Which operators carry a lower bound: 6 electrons in 5 orbitals of metaboric acid with its O1–H bond stretched to 1.45 Å

Metaboric acid (BHO₂, SMILES OB=O, with its heavy atoms numbered from the left), with its O1–H bond stretched from 0.95 to 1.45 Å. It lies in the xy plane. Bond lengths in Å: B–O3 1.20. We keep 6 electrons in 5 atom-centred combinations of RHF/6-31G* orbitals, and freeze the other 16. They are 1 = p(O1→H), 2 = s(H), 3 = pz(O1), 4 = px(B), 5 = p(O3).

Let a_p and b_p remove an up and a down electron from orbital p, and E_pq = a_p†a_q + b_p†b_q. Then H = Σ h_pq E_pq + ½ Σ (pq|rs) (E_pq E_rs − δ_qr E_ps) is defined by these rounded integrals, with h_pq = h_qp and (pq|rs) = (qp|rs) = (rs|pq). Any others are set to zero. That can drop small repulsion integrals, apart from their mean field, which we add to h. With that and the rounding, this H is only a model of the active space. Energies are in millihartree.
h11 = −3030, h22 = −1854, h33 = −2856, h44 = −1840, h55 = −1930, h12 = −129, h14 = 115, h15 = −4, h24 = 12, h25 = −2, h45 = −130
(11|11) = 888, (11|22) = 396, (11|33) = 706, (11|44) = 339, (11|55) = 208, (22|22) = 732, (22|33) = 324, (22|44) = 210, (22|55) = 151, (33|33) = 724, (33|44) = 349, (33|55) = 218, (44|44) = 517, (44|55) = 364, (55|55) = 821
(12|12) = 10, (13|13) = 45, (14|14) = 5, (23|23) = 2, (34|34) = 4, (45|45) = 8
(11|12) = −24, (11|14) = 14, (11|15) = −10, (11|24) = −3, (11|45) = −14, (22|12) = 7, (22|24) = −3, (22|25) = −5, (22|45) = −4, (33|12) = −22, (33|14) = 8, (33|15) = −8, (33|24) = −2, (33|45) = −13, (44|12) = −2, (44|15) = 2, (44|24) = 3, (44|25) = 2, (44|45) = 4, (55|14) = 8, (55|15) = −8, (55|24) = 5, (55|25) = −3, (55|45) = −13
(12|14) = −2, (13|34) = −3

E₀ is the lowest energy of this finite-basis H for 6 electrons with total spin 0. ⟨H⟩ is linear in the moments γ_pq = ⟨E_pq⟩ and Γ(pq|rs) = ⟨E_pq E_rs⟩ − δ_qr γ_ps, the spin-free one- and two-electron reduced density matrices (RDMs). As H is real, we can take the state to be real, with γ_pq = γ_qp and Γ(pq|rs) = Γ(rs|pq) = Γ(qp|sr). Minimizing ⟨H⟩ over all values of the moments that meet a chosen set of necessary conditions is a semidefinite program, and gives a lower bound (the variational 2-RDM method, or bootstrap).

Our operators are the excitations E_pq, the triplet excitations M_pq = √6 b_p†a_q, the singlet pairs S_pq = b_q a_p + b_p a_q, the triplet pairs T_pq = √6 a_q a_p, the hole pairs S† and T†, and c_p = √2 a_p and c†. The square roots only clear fractions. Averaging a state over all directions of its spin leaves γ and Γ unchanged, so we always do so, for trial states too. Then γ and Γ determine the averages of our operators' products. Normal ordering gives
⟨S_pq†S_rs⟩ = Γ(pr|qs) + Γ(ps|qr)
For holes, add 2δ_pq w_rs + 2δ_rs w_pq − δ_ps w_rq − δ_rq w_ps to each Γ(pq|rs), where w = δ − γ.

The N-representability conditions that we impose are:
- Sum rules, two for the number of electrons and one for the total spin: Σ γ_pp = 6, Σ_r Γ(pq|rr) = 5γ_pq and Σ_r Γ(pr|rq) = −γ_pq.
- Box bounds: 0 ≤ γ_pp ≤ 2, 0 ≤ Γ(pp|qq) ≤ 4, and any other γ is within ±1 and Γ within ±2.
- ⟨A†A⟩ ≥ 0 for each single operator A above.
- The square O†O has ⟨O†O⟩ ≥ 0 for every real combination O of the operators in a chosen basis, so that their moment matrix ⟨A†B⟩ is positive semidefinite. It has a block for each type of operator, and the constant 1 counts as type E. Complete blocks give the P (S, T), Q (S†, T†) and G (E, M) conditions.

This H is small enough to diagonalize, so we do that first. To make a trial state, we take the main kets of the exact lowest state, and optimize and round their amplitudes. This trial state, which we don't normalize, gives an upper bound. In its kets, pq creates the singlet pair a_p†b_q† + a_q†b_p†, and pp creates a_p†b_p†.
ψ = 100|11 33 55⟩ + 92|12 33 55⟩ + 60|11 33 45⟩ + 58|12 33 45⟩ + 31|22 33 55⟩ − 28|14 33 55⟩ + 23|22 33 45⟩ − 20|24 33 55⟩ + 19|12 33 44⟩ + 18|11 33 44⟩ + 16|15 33 44⟩ + 13|11 25 33⟩ + 13|25 33 44⟩ + 8|22 33 44⟩ − 6|15 22 33⟩ − 5|14 25 33⟩ + 5|33 44 55⟩ + 3|11 24 33⟩ − 2|14 22 33⟩
Its energy is U ≈ −9447.233, and its correlation energy, counted from the determinant of its most occupied natural orbitals, is 51. The orbitals hold 1.26, 0.69, 2.00, 0.53 and 1.52 electrons. By the gap we mean U minus the lower bound, and by a gain or loss a rise or fall of the lower bound. We also use E₀ to judge our progress and decide when to stop.

We start with all 111 operators in the basis. The bound is then −9448.913, and the gap is 1.680. Adding the T1 and T2 conditions as well, ⟨O†O + OO†⟩ ≥ 0 for every cubic O, would leave 0.189. The question is which of our operators the bound needs, if we let the gap grow to a limit of about 13. Choices are made before rounding, and ties or very near ties are broken arbitrarily. Gains, losses and computed bounds follow from the rounded gaps, so a very small gain or loss shows as zero. Moments, matrix entries, weights and other diagnostics are each rounded from unrounded values, so they can disagree in the last digits, or show as zero when small. Numbers are computed in floating point unless they are called proved. Proved bounds are rounded outwards, and the windows between them come from the printed numbers, as do percentages. By the minimizer we mean the optimal moments, taken near their analytic centre if they aren't unique.

Leaving aside the smallest blocks:
block | operators | gap without it | gap with no other block
E | 26 | 11.95 | 61.6
M | 25 | 3.04 | 109.7
S | 15 | 2.140 | 807
S† | 15 | 3.33 | 706
T | 10 | 1.680 | 1168
T† | 10 | 1.686 | 1086

The dual solution is a certificate: it writes ⟨H⟩ as the bound plus nonnegative terms, such as weighted squares. A term's slack is its value in ψ, so the slacks add up to the gap and show where the bound, or ψ, falls short. In a tight certificate, an operator's square can therefore have a large weight only if the operator nearly annihilates ψ. A certificate's split into squares isn't unique, so squares that we quote in different places can come from different splits.

These are some of the certificate's main squares:
weight | operator | slack
286 | E55 + 0.58 E44 − 0.31 E54 − 1.36 + … | 0.16
180 | E22 + 0.55 E12 − 0.22 E21 − 0.82 + … | 0.13
52 | S11† + 0.71 S12† − 0.36 S14† + 0.34 S22† + … | 0.14
37 | M44 − 0.58 M45 + 0.36 M24 + 0.2 M21 + … | 0.15
32 | M12 + 0.61 M22 + 0.25 M11 − 0.24 M42 + … | 0.11
20 | M11 + 0.6 M21 + 0.35 M22 − 0.24 M41 + … | 0.06
14 | S11 + 0.79 S14 − 0.76 S12 − 0.5 S15 + … | 0.18
The operator E55 − 1.8 E54 takes an electron from the antibonding combination of p(O3) and px(B), φ5 − 1.8φ4 (where φ_p is orbital p), which holds only 0.09 electrons. So its square averages to only 0.19 in ψ, against 2.6 for E55 alone.
The operator S12† + 0.7 S22† puts an electron into the bonding combination of p(O1→H) and s(H), φ1 + 0.7φ2, which already holds 1.86 electrons. So its square averages to only 0.14 in ψ, against 1.2 for S12† alone.
The operator M44 − 0.6 M45 takes an electron from the antibonding combination of px(B) and p(O3), φ4 − 0.6φ5, which holds only 0.09 electrons. So its square averages to only 0.19 in ψ, against 1.4 for M44 alone.

We first remove the whole of blocks T, T†, c and c†, which leaves a gap of 1.688. We then try removing each operator in turn, and drop E13, E23, E31, E32, E33, E34, E35, E43, E53, M13, M23, M31, M32, M33, M34, M35, M43, M53, S13, S23, S34, S35, S55, S34† and S35†, which add little. That leaves a gap of 1.746. From here we remove one operator at a time. Removing an operator is like adding an infinite ε to its diagonal entry in the moment matrix. As ε grows, the bound falls at the rate Z, the operator's diagonal entry in the certificate's Gram matrix. But Z shrinks as other operators take over, at first over the range r = −Z/(dZ/dε). So Zr is a rough guide to the loss. It is usually too low, and far too low if the others can't take over fully. One extra solve gives Z and r for every operator, from the interior-point solver's Hessian on the central path at a barrier weight of gap/200. The first time, we try every removal by solving again. After that we try the four with the least Zr, five at random, and those that lost least when last tried. We take the one that loses least, and the tables show it with a random sample of the others that we tried.

Next we remove these, with the gap after each: S13† → 1.765; S23† → 1.765; S25† → 1.783; M14 → 1.806.

With 52 operators left, the gap is 1.806. We try 10 removals, and show 6.
operator | Z | r | Zr | loss
E15 | 1.1 | 0.022 | 0.024 | 0.048
E25 | 0.46 | 0.049 | 0.023 | 0.049
S12 | 9.2 | 0.0068 | 0.063 | 0.035
S33 | 0.019 | 2.2 | 0.042 | 0.037
S12† | 30 | 0.0047 | 0.14 | 0.138
S44† | 5.9 | 0.0044 | 0.026 | 0.273
We remove S12, which takes a singlet pair from p(O1→H) and s(H). That makes E22 matter more: its loss rises from 0.841 to 1.83.
The new minimizer has Γ(22|22) = 0.0749 (0.0777 in ψ) and Γ(23|23) = −0.025 (0.000 in ψ; coefficient 2 in ⟨H⟩, counting every term with this moment). For A = S22, B = S12, C = S24 and D = S33,
⟨A†A⟩ = 2Γ(22|22) = 0.14986
⟨A†B⟩ = 2Γ(12|22) = 0.4163, ⟨B†B⟩ = Γ(11|22) + Γ(12|21) = 1.1709
⟨A†C⟩ = 2Γ(22|24) = −0.0440, ⟨B†C⟩ = Γ(12|24) + Γ(14|22) = −0.170, ⟨C†C⟩ = Γ(22|44) + Γ(24|42) = 0.160
⟨A†D⟩ = 2Γ(23|23) = −0.049, ⟨B†D⟩ = 2Γ(13|23) = 0.051, ⟨C†D⟩ = 2Γ(23|43) = 0.01, ⟨D†D⟩ = 2Γ(33|33) = 4.00
So O = A − 0.37B − 0.1C + 0.02D has ⟨O†O⟩ = −0.0012, against 0.0021 in ψ.

Next we remove S33, which leaves a gap of 1.845.

With 50 operators left, the gap is 1.845. We try 12 removals, and show 8.
operator | Z | r | Zr | loss
E25 | 0.49 | 0.072 | 0.035 | 0.085
E51 | 2.3 | 0.016 | 0.037 | 0.050
M54 | 19 | 0.0037 | 0.070 | 0.307
S25 | 1.0 | 0.063 | 0.063 | 0.102
S12† | 27 | 0.0054 | 0.15 | 0.117
S15† | 3.2 | 0.018 | 0.058 | 0.062
S44† | 5.8 | 0.0052 | 0.030 | 8.20
S45† | 18 | 0.0032 | 0.058 | 0.215
We remove E51, which moves an electron from p(O1→H) to p(O3).

With 49 operators left, the gap is 1.895. We try 14 removals, and show 8.
operator | Z | r | Zr | loss
E24 | 5.3 | 0.031 | 0.16 | 0.400
E25 | 0.64 | 0.10 | 0.064 | 0.152
E54 | 41 | 0.0052 | 0.21 | 0.657
M21 | 8.7 | 0.011 | 0.10 | 0.620
M55 | 14 | 0.0039 | 0.055 | 0.247
S15† | 4.1 | 0.019 | 0.078 | 0.113
S22† | 6.7 | 0.0056 | 0.038 | 4.05
S24† | 2.5 | 0.025 | 0.063 | 0.081
We remove S24†, which puts a singlet pair into s(H) and px(B).
The new minimizer has Γ(13|23) = 0.026 (0.000 in ψ; coefficient 0 in ⟨H⟩). For A = S33†, B = S12†, C = S22† and D = S24†,
⟨A†A⟩ = 4 − 4γ33 + 2Γ(33|33) = 0.0025
⟨A†B⟩ = 2Γ(13|23) = 0.0528, ⟨B†B⟩ = 2 − γ11 − γ22 + Γ(11|22) + Γ(12|21) = 1.2207
⟨A†C⟩ = 2Γ(23|23) = −0.0515, ⟨B†C⟩ = −2γ12 + 2Γ(12|22) = −1.2583, ⟨C†C⟩ = 4 − 4γ22 + 2Γ(22|22) = 1.4025
⟨A†D⟩ = 2Γ(23|43) = 0, ⟨B†D⟩ = −γ14 + Γ(12|24) + Γ(14|22) = 0.110, ⟨C†D⟩ = −2γ24 + 2Γ(22|24) = 0.190, ⟨D†D⟩ = 2 − γ22 − γ44 + Γ(22|44) + Γ(24|42) = 0.946
So O = A − 0.48B − 0.4C + 0.14D has ⟨O†O⟩ = −0.0020, against 0.0040 in ψ.

With 48 operators left, the gap is 1.976. We try 14 removals, and show 7.
operator | Z | r | Zr | loss
E11 | 48 | 0.0066 | 0.32 | 2.03
E15 | 1.3 | 0.061 | 0.079 | 0.273
E21 | 10 | 0.12 | 1.2 | 1.33
E42 | 3.8 | 0.076 | 0.29 | 0.571
M51 | 1.8 | 0.051 | 0.092 | 0.178
S14 | 5.6 | 0.021 | 0.12 | 0.313
S12† | 4.0 | 0.014 | 0.056 | 0.096
We remove S12†, which puts a singlet pair into p(O1→H) and s(H).
The new minimizer has Γ(23|23) = −0.026 (0.000 in ψ; coefficient 2 in ⟨H⟩) and Γ(13|13) = −0.012 (0.000 in ψ; coefficient 45 in ⟨H⟩). For A = S33†, B = S12†, C = S11† and D = S22†,
⟨A†A⟩ = 4 − 4γ33 + 2Γ(33|33) = 0.003
⟨A†B⟩ = 2Γ(13|23) = 0, ⟨B†B⟩ = 2 − γ11 − γ22 + Γ(11|22) + Γ(12|21) = 1.22
⟨A†C⟩ = 2Γ(13|13) = −0.023, ⟨B†C⟩ = −2γ12 + 2Γ(11|12) = −0.467, ⟨C†C⟩ = 4 − 4γ11 + 2Γ(11|11) = 0.22
⟨A†D⟩ = 2Γ(23|23) = −0.053, ⟨B†D⟩ = −2γ12 + 2Γ(12|22) = −1.260, ⟨C†D⟩ = 2Γ(12|12) = 0.42, ⟨D†D⟩ = 4 − 4γ22 + 2Γ(22|22) = 1.41
So O = A + 0.6B + 0.5C + 0.4D has ⟨O†O⟩ = −0.060, against 0.0067 in ψ.

With 47 operators left, the gap is 2.072. We try 10 removals, and show 7.
operator | Z | r | Zr | loss
E25 | 0.81 | 0.093 | 0.075 | 0.208
M15 | 1.0 | 0.14 | 0.14 | 0.192
M44 | 54 | 0.0067 | 0.36 | 0.787
M52 | 1.5 | 0.070 | 0.11 | 0.339
S25 | 0.80 | 0.073 | 0.058 | 0.109
S15† | 3.4 | 0.023 | 0.078 | 0.100
S44† | 3.4 | 0.0058 | 0.020 | 8.28
We remove S15†, which puts a singlet pair into p(O1→H) and p(O3).
The new minimizer has Γ(55|55) = 1.079 (1.088 in ψ) and Γ(15|55) = 0.058 (0.052 in ψ; coefficient −16 in ⟨H⟩). For A = S55†, B = S15†, C = S44† and D = S14†,
⟨A†A⟩ = 4 − 4γ55 + 2Γ(55|55) = 0.0789
⟨A†B⟩ = −2γ15 + 2Γ(15|55) = −0.0134, ⟨B†B⟩ = 2 − γ11 − γ55 + Γ(11|55) + Γ(15|51) = 0.154
⟨A†C⟩ = 2Γ(45|45) = 0.390, ⟨B†C⟩ = 2Γ(14|54) = −0.220, ⟨C†C⟩ = 4 − 4γ44 + 2Γ(44|44) = 2.00
⟨A†D⟩ = 2Γ(15|45) = 0.047, ⟨B†D⟩ = −γ45 + Γ(11|45) + Γ(14|51) = −0.285, ⟨C†D⟩ = −2γ14 + 2Γ(14|44) = 0.428, ⟨D†D⟩ = 2 − γ11 − γ44 + Γ(11|44) + Γ(14|41) = 0.61
So O = A − 0.5B − 0.2C − 0.14D has ⟨O†O⟩ = −0.0063, against 0.0057 in ψ.

With 46 operators left, the gap is 2.172. We try 14 removals, and show 6.
operator | Z | r | Zr | loss
E22 | 288 | 0.014 | 4.0 | 6.06
E45 | 2.2 | 0.076 | 0.17 | 0.386
M15 | 0.56 | 0.16 | 0.090 | 0.158
S11 | 2.6 | 0.026 | 0.068 | 0.462
S22 | 13 | 0.0040 | 0.052 | 0.450
S25 | 0.64 | 0.078 | 0.050 | 0.097
We remove S25, which takes a singlet pair from s(H) and p(O3).
The new minimizer has Γ(44|44) = 0.068 (0.071 in ψ) and Γ(24|54) = −0.051 (−0.055 in ψ; coefficient 0 in ⟨H⟩). For A = S44, B = S15, C = S45 and D = S25,
⟨A†A⟩ = 2Γ(44|44) = 0.1352
⟨A†B⟩ = 2Γ(14|54) = −0.2251, ⟨B†B⟩ = Γ(11|55) + Γ(15|51) = 0.938
⟨A†C⟩ = 2Γ(44|45) = 0.3078, ⟨B†C⟩ = Γ(14|55) + Γ(15|54) = −0.1855, ⟨C†C⟩ = Γ(44|55) + Γ(45|54) = 0.893
⟨A†D⟩ = 2Γ(24|54) = −0.1015, ⟨B†D⟩ = Γ(12|55) + Γ(15|52) = 0.663, ⟨C†D⟩ = Γ(24|55) + Γ(25|54) = 0.013, ⟨D†D⟩ = Γ(22|55) + Γ(25|52) = 0.573
So O = A + 0.3B − 0.3C − 0.16D has ⟨O†O⟩ = −0.0016, against 0.010 in ψ.

Next we remove these, with the gap after each: M15 → 2.399; S15 → 2.501.

With 43 operators left, the gap is 2.501. We try 13 removals, and show 9.
operator | Z | r | Zr | loss
E22 | 294 | 0.017 | 5.0 | 7.64
E52 | 1.2 | 0.032 | 0.038 | 0.315
M45 | 19 | 0.067 | 1.3 | 1.35
M51 | 0.50 | 0.039 | 0.020 | 0.315
M54 | 35 | 0.010 | 0.35 | 0.416
S11 | 1.4 | 0.028 | 0.039 | 0.76
S14 | 2.8 | 0.12 | 0.34 | 0.461
S22 | 8.1 | 0.0034 | 0.028 | 0.65
S55† | 61 | 0.015 | 0.92 | 0.74
We remove E52, which moves an electron from s(H) to p(O3).

Next we remove M51, which leaves a gap of 3.03.

With 41 operators left, the gap is 3.03. We try 16 removals, and show 7.
operator | Z | r | Zr | loss
E42 | 7.9 | 0.11 | 0.87 | 2.13
E44 | 144 | 0.014 | 2.0 | 23.24
M52 | 2.6 | 0.087 | 0.23 | 1.12
S22 | 6.2 | 0.0045 | 0.028 | 0.70
S24 | 3.9 | 0.060 | 0.23 | 0.41
S22† | 0.89 | 0.12 | 0.11 | 4.06
S44† | 3.0 | 0.026 | 0.078 | 8.59
We remove S24, which takes a singlet pair from s(H) and px(B).
The new minimizer has Γ(14|14) = −0.003 (0.030 in ψ; coefficient 5 in ⟨H⟩) and Γ(44|44) = 0.065 (0.071 in ψ). For A = S44, B = S24, C = S45 and D = S11,
⟨A†A⟩ = 2Γ(44|44) = 0.1297
⟨A†B⟩ = 2Γ(24|44) = −0.0791, ⟨B†B⟩ = Γ(22|44) + Γ(24|42) = 0.176
⟨A†C⟩ = 2Γ(44|45) = 0.305, ⟨B†C⟩ = Γ(24|45) + Γ(25|44) = −0.038, ⟨C†C⟩ = Γ(44|55) + Γ(45|54) = 0.89
⟨A†D⟩ = 2Γ(14|14) = −0.006, ⟨B†D⟩ = 2Γ(12|14) = −0.244, ⟨C†D⟩ = 2Γ(14|15) = 0.05, ⟨D†D⟩ = 2Γ(11|11) = 1.27
So O = A + 0.5B − 0.3C + 0.1D has ⟨O†O⟩ = −0.013, against 0.010 in ψ.

With 40 operators left, the gap is 3.44. We try 10 removals, and show 8.
operator | Z | r | Zr | loss
E15 | 4.0 | 0.026 | 0.10 | 7.94
E21 | 14 | 0.27 | 3.8 | 3.42
M45 | 22 | 0.13 | 2.9 | 2.83
M54 | 42 | 0.020 | 0.84 | 0.63
S11 | 0.53 | 0.10 | 0.053 | 0.41
S33† | 75 | 0.023 | 1.7 | 113.6
S44† | 2.9 | 0.027 | 0.078 | 8.63
S45† | 22 | 0.021 | 0.46 | 1.73
We remove S11, which takes a singlet pair from p(O1→H).
The new minimizer has Γ(14|14) = −0.03 (0.03 in ψ; coefficient 5 in ⟨H⟩) and Γ(44|44) = 0.064 (0.071 in ψ). For A = S44, B = S14, C = S45 and D = S11,
⟨A†A⟩ = 2Γ(44|44) = 0.127
⟨A†B⟩ = 2Γ(14|44) = −0.120, ⟨B†B⟩ = Γ(11|44) + Γ(14|41) = 0.41
⟨A†C⟩ = 2Γ(44|45) = 0.306, ⟨B†C⟩ = Γ(14|45) + Γ(15|44) = −0.107, ⟨C†C⟩ = Γ(44|55) + Γ(45|54) = 0.90
⟨A†D⟩ = 2Γ(14|14) = −0.064, ⟨B†D⟩ = 2Γ(11|14) = −0.37, ⟨C†D⟩ = 2Γ(14|15) = 0.08, ⟨D†D⟩ = 2Γ(11|11) = 1.27
So O = A + 0.4B − 0.3C + 0.2D has ⟨O†O⟩ = −0.024, against 0.028 in ψ.

With 39 operators left, the gap is 3.85. We try 17 removals, and show 8.
operator | Z | r | Zr | loss
E12 | 71 | 0.12 | 8.5 | 6.72
E15 | 5.5 | 0.026 | 0.14 | 7.94
E25 | 1.7 | 0.13 | 0.22 | 0.84
E45 | 2.3 | 0.11 | 0.25 | 0.57
E54 | 52 | 0.021 | 1.1 | 1.72
M54 | 36 | 0.017 | 0.61 | 0.51
S22 | 1.9 | 0.33 | 0.63 | 1.40
S44† | 3.7 | 0.040 | 0.15 | 9.36
We remove M54, which moves an electron from px(B) to p(O3) and flips its spin. That makes the constant matter more: its loss rises from 5.90 to 10.15.

With 38 operators left, the gap is 4.36. We try 17 removals, and show 7.
operator | Z | r | Zr | loss
E21 | 12 | 0.30 | 3.6 | 4.16
E25 | 6.8 | 0.32 | 2.2 | 5.61
E44 | 169 | 0.029 | 4.9 | 24.63
E45 | 1.6 | 0.12 | 0.19 | 0.55
M25 | 4.5 | 0.45 | 2.0 | 3.28
M44 | 52 | 0.062 | 3.2 | 3.35
S44† | 1.3 | 0.088 | 0.11 | 9.75
We remove E45, which moves an electron from p(O3) to px(B). That makes the constant matter more: its loss rises from 10.15 to 13.40.

With 37 operators left, the gap is 4.91. We try 13 removals, and show 9.
operator | Z | r | Zr | loss
E22 | 289 | 0.020 | 5.8 | 14.43
M11 | 38 | 0.025 | 1.0 | 1.67
M41 | 6.8 | 0.65 | 4.4 | 16.02
M42 | 4.2 | 0.30 | 1.3 | 2.42
M52 | 4.1 | 0.14 | 0.57 | 1.54
S14 | 4.4 | 0.85 | 3.7 | 3.54
S22 | 1.5 | 0.41 | 0.62 | 1.66
S44† | 1.4 | 0.048 | 0.067 | 26.6
S55† | 139 | 0.34 | 47 | 33.7
We remove M52, which moves an electron from s(H) to p(O3) and flips its spin.

With 36 operators left, the gap is 6.45. We try 14 removals, and show 8.
operator | Z | r | Zr | loss
E14 | 20 | 0.11 | 2.2 | 11.90
E25 | 10 | 0.59 | 5.9 | 14.80
E42 | 10 | 0.14 | 1.4 | 5.53
M24 | 15 | 0.26 | 3.9 | 6.40
M42 | 3.5 | 0.30 | 1.1 | 2.32
M55 | 15 | 0.031 | 0.47 | 14.81
S22 | 1.0 | 0.32 | 0.32 | 1.06
S45† | 16 | 0.15 | 2.4 | 21.99
We remove S22, which takes a singlet pair from s(H).

With 35 operators left, the gap is 7.51. We try 12 removals, and show 6.
operator | Z | r | Zr | loss
E24 | 29 | 0.10 | 2.9 | 3.99
M11 | 39 | 0.024 | 0.94 | 3.13
M22 | 17 | 0.034 | 0.58 | 2.66
M42 | 2.0 | 0.30 | 0.60 | 1.74
M55 | 15 | 0.031 | 0.47 | 14.49
S44† | 3.7 | 0.12 | 0.44 | 28.1
We remove M42, which moves an electron from s(H) to px(B) and flips its spin.

With 34 operators left, the gap is 9.25. We try 12 removals, and show 9.
operator | Z | r | Zr | loss
E42 | 6.1 | 0.12 | 0.73 | 7.48
E54 | 39 | 0.062 | 2.4 | 11.46
M12 | 53 | 0.22 | 12 | 30.1
M22 | 7.9 | 0.040 | 0.32 | 1.40
M25 | 5.7 | 0.72 | 4.1 | 6.35
M55 | 13 | 0.031 | 0.40 | 14.28
S14 | 4.2 | 0.73 | 3.1 | 2.87
S45 | 7.4 | 0.38 | 2.8 | 3.72
S44† | 2.0 | 0.27 | 0.54 | 29.2
We remove M22, which flips the spin in s(H). That makes E11 matter more: its loss rises from 22.9 to 33.7.

Every removal that we try now would take the gap past our limit, so we stop. A check of all the removals shows that the cheapest, of S14, would raise it to 14.99. We end with these 33 operators, for which the bound is −9457.88 and the gap is 10.65:
Block E: all but E13, E23, E31, E32, E33, E34, E35, E43, E45, E51, E52 and E53
Block M: M11, M12, M21, M24, M25, M41, M44, M45, M55
Block S: S14, S44, S45
Block S†: S11†, S14†, S22†, S33†, S44†, S45†, S55†

Losses don't add. Two operators that can stand in for each other lose more together than the sum, and two that need each other lose less. We try a random 40 of the 347 pairs that share an orbital or a block. These are the three that lose most relative to the sum, the two that lose least, and three more at random:
A | B | without A | without B | without both
E12 | M21 | 22.6 | 18.93 | 157.8
E15 | M41 | 9.49 | 17.96 | 67.9
E15 | S45 | 9.49 | 4.84 | 37.1
E42 | S14 | 9.29 | 4.34 | 13.21
M12 | M21 | 33.1 | 18.93 | 34.5
M24 | M25 | 9.23 | 13.40 | 14.61
M45 | S55† | 9.35 | 38.8 | 70.4
S45 | S14† | 4.84 | 16.47 | 21.1

The sum-of-squares certificate for the conditions that we chose, rounded to rational numbers and verified in exact arithmetic, proves E₀ ≥ −9457.89. These are some of its main squares:
weight | operator | slack
204 | E55 + 0.72 E44 − 0.28 E54 − 1.52 + … | 1.0
181 | E22 + 0.32 E12 + 0.23 E11 − 0.99 + … | 1.0
132 | E11 − 0.46 E12 + 0.26 E14 − 0.83 + … | 0.5
57 | M12 − 0.68 M11 − 0.3 M21 + 0.1 M55 + … | 0.7
36 | M44 − 0.79 M45 + 0.33 M41 − 0.23 M55 + … | 1.2
16 | M11 + 0.94 M21 − 0.34 M41 − 0.17 M55 + … | 0.2
The sum E44 + E55 counts the electrons in px(B) and p(O3) together, and that number fluctuates much less than its parts: its variance is 0.065 in ψ, against 0.29 for E55 alone.

With the trial state, we have proved −9457.89 ≤ E₀ ≤ −9447.23, a window of 10.66, or 21% of ψ's correlation energy. Our earlier diagonalization gave E₀ ≈ −9447.42, so the lower bound is off by 10.47 and the upper by 0.19.